Random pinning in a harmonic diamond lattice: the zero-point energy

Atoms of mass 1 on the infinite diamond lattice have one displacement x each. A site has 4 neighbours. A bond costs ½K(x_i − x_j)², with K = 1, and each site has a tether 2x². Independently, with probability 1/2, each tether is removed.
Bound the quantum ground-state energy per atom, e, with ħ = 1.

Bounds and ranges, including those in percent, are rounded outwards (lower ends down, upper ends up). Gaps and other percentages come from the printed bounds.

Let ξ = 1 or 0 be the factor on a tether's stiffness, so that ξ_k = ⟨ξᵏ⟩ = 1/2 for every k ≥ 1. With D the force-constant matrix in mass-weighted coordinates, e = ½ tr √D per atom. This is 1.402755 to 1.402756 if every ξ = 1, and 0.961754 to 0.961808 if every ξ = 0. It is jointly concave in the ξ's and, as a trace norm, jointly convex in their square roots. By Jensen's inequality, the uniform crystal with ξ = 1/2 gives e ≤ 1.207, and that with ξ = 1/4 = ⟨√ξ⟩² gives e ≥ 1.093. Raising one ξ lowers D^(−1/2), and with it the slope of e in any other, so e is also concave in the probability. Two pure domains thus give e ≥ 1/2 × 1.402755 + 1/2 × 0.961754 ≥ 1.182.

At most μ₀ = 1 mode per atom can have ω > 0. The moments μ_k = tr Dᵏ per atom are sums over closed walks on the atoms. Staying has the weight (4 + 4ξ)/m, and stepping along a bond −K/m. Using one tether j times brings a factor ξ_j:
μ₁ = 4 + 4ξ₁ = 6
μ₂ = 20 + 32ξ₁ + 16ξ₂ = 44
μ₃ = 112 + 240ξ₁ + 192ξ₂ + 64ξ₃ = 360
μ₄ = 668 + 1792ξ₁ + 1792ξ₂ + 128ξ₁² + 1024ξ₃ + 256ξ₄ = 3132

Now 2e sums ω over the modes, and μ_k sums ω²ᵏ. By Hölder's inequality, e ≤ ½√(μ₀μ₁) ≤ 1.2248 and e ≥ ½√(μ₁³/μ₂) ≥ 1.1078. Polynomials that are nonnegative for ω ≥ 0 and have no odd power beyond ω, summed over the modes, do better:
(ω − 2)²(ω − 3)²(ω² + 10ω + 31) = ω⁶ − 32ω⁴ + 583ω² − 1500ω + 1116 ≥ 0, so 3000e ≤ 1116μ₀ + 583μ₁ − 32μ₂ + μ₃, or e ≤ 1.1887.
ω(ω − 2)²(ω − 3)²(31ω³ + 310ω² + 1111ω + 1500) = 31ω⁸ − 842ω⁶ + 8623ω⁴ − 50004ω² + 54000ω ≥ 0, so 108000e ≥ 50004μ₁ − 8623μ₂ + 842μ₃ − 31μ₄, or e ≥ 1.1725.

Such polynomials with n double roots need the moments up to μ_2n, and the best roots are Gauss nodes. The moments are exact, from an expansion in the fluctuations of ξ with the listed number of terms.
n | μ_2n/μ_(2n−1) | terms | e ≥ | e ≤ | gap/upper bound | seconds from n − 1 to n
2 | 8.70 | 26 | 1.1727 | 1.1881 | 1.3% | 0.003
3 | 9.27 | 94 | 1.1824 | 1.1857 | 0.28% | 0.004
4 | 9.58 | 320 | 1.18451 | 1.18536 | 0.072% | 0.005
5 | 9.80 | 1068 | 1.185054 | 1.185284 | 0.019% | 0.01
6 | 9.96 | 3508 | 1.185202 | 1.185270 | 0.0057% | 0.03
8 | 10.2 | 36864 | 1.185258 | 1.185266 | 0.00067% | 0.3
In all, 1.185258 ≤ e ≤ 1.185266.

The random mixture lies 0.251% to 0.255% above two pure domains. At other probabilities, with n = 11:
probability | μ₁ | μ₂ | e ≥ | e ≤ | excess over domains
0.1 | 7.6 | 63.2 | 1.359622 | 1.359623 | 0.070% to 0.072%
0.25 | 7 | 56 | 1.294598 | 1.294599 | 0.160% to 0.163%
0.75 | 5 | 32 | 1.074512 | 1.074517 | 0.230% to 0.235%
0.9 | 4.4 | 24.8 | 1.007174 | 1.007200 | 0.126% to 0.134%